Is there a complete gap above band 8 of a rhombohedral lattice with space group R3̄c?

An atom in the infinite continuum has H = −∇² + V with

V = −0.8 [cos(x + 4z) + cos(y − 4z) + cos(x − y − 4z)] + 1.5 [sin(2x − y) − sin(x − 2y) − sin(x + y)] sin 3z.

The coordinates are the phases bᵢ·r of the conventional cell's reciprocal basis, so ∇² = ∂x² + ∂x∂y + ∂y² + 0.1∂z², with energies in units of ħ²b₁²/2m. Reciprocal vectors G = (h, j, l) have integer entries with j + l − h divisible by 3, and |G|² = h² + hj + j² + 0.1l². Bound Δ = min E₉(k) − max E₈(k), over the whole Brillouin zone of the primitive cell. Γ is the point k = 0.

Bounds are rounded outwards (lower ones down, upper ones up), and squared distances are rounded up. Percentages and bounds on Δ come from the printed numbers, unless marked “before rounding” or “by slope”.

Term by term V ≥ −(0.8×3 + 1.5×3) = −6.9, and subdividing the cell proves V ≥ v = −4.05. Treated as separate oscillators (uncertified), the wells give no gap above band 8, to the digits shown.

well at (in units of π) | per primitive cell | V | curvatures κ | quanta √(2κ) | lowest level
(0.73, 0.07, 1/6) | 6 | −4.04 | 3.39, 4.39, 7.57 | 2.60, 2.96, 3.89 | 0.69
(0, 0, 0) | 4 | −2.40 | 1.20, 1.20, 3.84 | 1.55, 1.55, 2.77 | 0.54

Symmetry and time reversal leave 1/12 of the zone, a polyhedron with corners (0, 0, 3/2), (0, 0, −3/2), (3/5, 0, −1/2), (2/5, 0, 3/2), (2/5, 0, −3/2), (11/30, 11/30, 0), (7/15, 4/15, −1/2), (4/15, 4/15, 3/2) and (4/15, 4/15, −3/2), where |k|² ≤ 0.439. Plane waves up to a cutoff give upper bounds. On the rest H(k) ≥ d(G) = (|G| − |k|max)² − 4.05. If every d exceeds 1.2, subtracting Σ V|G⟩⟨G|V/(d − 1.2) over them (Schur) gives a lower matrix, whose levels below 1.2 are lower bounds at every k. Where a coarse search puts the edges, the two matrices give:

G² up to | waves | least d | E₈ at (0, 1/2, 1) | E₉ at (3/10, 0, 1/2)
3 | 27 | (√3.5 − 0.662)² − 4.05 ≈ −2.6 | ≤ 1.170, no lower bound | ≤ 1.383, no lower bound
5.6 | 65 | (√5.9 − 0.662)² − 4.05 ≈ −0.9 | ≤ 0.738, no lower bound | ≤ 0.943, no lower bound
9.5 | 157 | (√9.9 − 0.662)² − 4.05 ≈ 2.1 | [0.343, 0.629] | [0.595, 0.833]
14.4 | 285 | (√14.6 − 0.662)² − 4.05 ≈ 5.9 | [0.5752, 0.5851] | [0.789, 0.801]
19.4 | 453 | (√20.1 − 0.662)² − 4.05 ≈ 10.6 | [0.5800, 0.5814] | [0.79575, 0.79662]

With 453 waves, the symmetry points and corners show that Δ ≤ 0.799 − 0.58 = 0.219:

k | levels for V = 0 | lower bands, roughly | E₈ | E₉
Γ | 0, 9/10 (×2), 11/10 (×6) | −0.73, −0.32, −0.11, −0.11, −0.06, −0.06, 0.02 | [0.280, 0.281] | [0.797, 0.799]
(0, 0, 3/2) | 9/40 (×2), 41/40 (×6), 13/8 (×6) | −0.57, −0.57, −0.09, −0.09, −0.09, −0.09, 0.18 | [0.182, 0.184] | [1.090, 1.092]
(1/2, 0, 1/2) | 11/40 (×2), 7/8 (×2), 39/40 (×4), 59/40 (×2) | −0.52, −0.52, −0.27, −0.27, −0.06, −0.06, 0.36 | [0.358, 0.360] | [0.811, 0.813]
(0, 1/2, 1) | 7/20 (×2), 13/20 (×2), 3/4 (×2), 33/20 (×4) | −0.50, −0.44, −0.42, −0.19, −0.18, −0.09, 0.33 | [0.580, 0.582] | [0.841, 0.843]
(3/5, 0, −1/2) | 0.39 (×3), 0.79 (×2), 0.99, 1.39 (×2), 1.59 (×3) | −0.49, −0.48, −0.41, −0.19, −0.18, −0.04, 0.33 | [0.496, 0.498] | [0.842, 0.844]
(11/30, 11/30, 0) | 0.40 (×3), 0.70 (×2), 1.20, 1.30 (×2), 1.50 (×2) | −0.47, −0.44, −0.40, −0.35, −0.08, −0.05, 0.39 | [0.449, 0.451] | [0.867, 0.869]
(7/15, 4/15, −1/2) | 0.44 (×4), 1.04 (×2), 1.24 (×2), 1.64 (×2) | −0.46, −0.46, −0.37, −0.37, −0.06, −0.06, 0.41 | [0.412, 0.415] | [0.879, 0.881]

In between, use that H(k) − |k|² is affine in k. Cut the domain into seven cells and freeze the eight lowest states of each centre. Their top Ritz value is at least E₈ and convex in k, so the corners prove E₈ ≤ 1.025:

corners (worst 6 cells) | top Ritz value there
(0, 0, 3/2), (11/30, 11/30, 0), (7/15, 4/15, −1/2), (4/15, 4/15, −3/2) | 1.025, 0.531, 0.607, 0.789
(0, 0, 3/2), (0, 0, −3/2), (2/5, 0, −3/2), (4/15, 4/15, −3/2) | 0.998, 0.347, 0.620, 0.684
(0, 0, 3/2), (3/5, 0, −1/2), (2/5, 0, −3/2), (4/15, 4/15, −3/2) | 0.990, 0.746, 0.698, 0.733
(0, 0, 3/2), (3/5, 0, −1/2), (7/15, 4/15, −1/2), (4/15, 4/15, −3/2) | 0.989, 0.692, 0.639, 0.784
(0, 0, 3/2), (3/5, 0, −1/2), (11/30, 11/30, 0), (7/15, 4/15, −1/2) | 0.947, 0.673, 0.534, 0.626
(0, 0, 3/2), (3/5, 0, −1/2), (2/5, 0, 3/2), (4/15, 4/15, 3/2) | 0.529, 0.832, 0.547, 0.578

For E₉, cut the domain afresh, and in each cell add to the lower matrix a large multiple of the projector on the centre's eight lowest states. That has rank eight, so the least eigenvalue μ is still at most E₉. For any point c, μ − |k − c|² is concave in k, so its least value at the corners bounds the whole cell. With rounded entries this gives E₉ ≥ 0.312:

corners (worst 6 cells) | μ there | c | squared distance to c | least difference
(0, 0, 3/2), (11/30, 11/30, 0), (7/15, 4/15, −1/2), (4/15, 4/15, −3/2) | 0.489, 0.737, 0.729, 0.727 | (0.1, 0.1, 0.32) | 0.170, 0.224, 0.291, 0.415 | 0.312
(0, 0, 3/2), (3/5, 0, −1/2), (2/5, 0, −3/2), (4/15, 4/15, −3/2) | 0.527, 0.661, 0.803, 0.676 | (0.12, 0.12, 0.2) | 0.213, 0.237, 0.349, 0.354 | 0.314
(0, 0, 3/2), (3/5, 0, −1/2), (7/15, 4/15, −1/2), (4/15, 4/15, −3/2) | 0.507, 0.689, 0.692, 0.703 | (0.11, 0.11, 0.26) | 0.191, 0.257, 0.266, 0.384 | 0.316
(0, 0, 3/2), (0, 0, −3/2), (2/5, 0, −3/2), (4/15, 4/15, −3/2) | 0.551, 0.908, 0.788, 0.660 | (0.12, 0.12, 0.15) | 0.226, 0.316, 0.332, 0.337 | 0.323
(0, 0, 3/2), (3/5, 0, −1/2), (11/30, 11/30, 0), (7/15, 4/15, −1/2) | 0.518, 0.709, 0.751, 0.743 | (0.2, 0.05, 0.75) | 0.109, 0.299, 0.238, 0.333 | 0.409
(0, 0, 3/2), (3/5, 0, −1/2), (11/30, 11/30, 0), (4/15, 4/15, 3/2) | 0.631, 0.670, 0.691, 0.818 | (0.28, 0, 0.55) | 0.169, 0.213, 0.204, 0.158 | 0.457

Conversely, E₈ ≥ 0.5800 at (1/2, 0, −1) and E₉ ≤ 0.7882 at (25/64, 0, 19/32), both found by the bisection below, so Δ ≤ 0.2082. The slack is the distance to that, as a share of its size. Now bisect the worst cell repeatedly, each half keeping its parent's bound if that is better. Here the corner values and distances aren't rounded. For comparison, the last column uses only that √(E + 4.05) has slope at most 1 in k, with at least as many cells.

cells | max E₈ ≤ | min E₉ ≥ | Δ ≥ | slack | time | Δ ≥, by slope
7 + 7 | 1.025 | 0.317 | −0.708 | 440% | 0.9 s | −5.943
40 + 40 | 0.703 | 0.667 | −0.036 | 117% | 9.3 s | −2.257
200 + 200 | 0.588 | 0.772 | 0.184 | 12% | 47 s | −1.057
800 + 800 | 0.5814 | 0.7872 | 0.2058 | 1.2% | 170 s | −0.509

So 0.2058 ≤ Δ ≤ 0.2082, and the gap is complete. Before rounding, the cutoff's uncertainty in the two levels behind the upper bound makes up nearly all of this interval. The cells that could still hold the edges are too spread out to locate them. The symmetry points and corners alone overestimate Δ by at least 0.797 − 0.582 − 0.2082 = 0.0068.

The same proof at other depths gives:

V scaled by | max E₈ | min E₉ | Δ
0.25 | [1.575, 1.582] | [1.106, 1.122] | [−0.476, −0.453]
0.5 | [1.343, 1.351] | [1.094, 1.110] | [−0.257, −0.233]
0.75 | [0.986, 0.994] | [0.997, 1.016] | [0.003, 0.030]
1 | [0.5800, 0.5814] | [0.7872, 0.7882] | [0.2058, 0.2082]

The gap opens between 0.5 and 0.75 times this depth.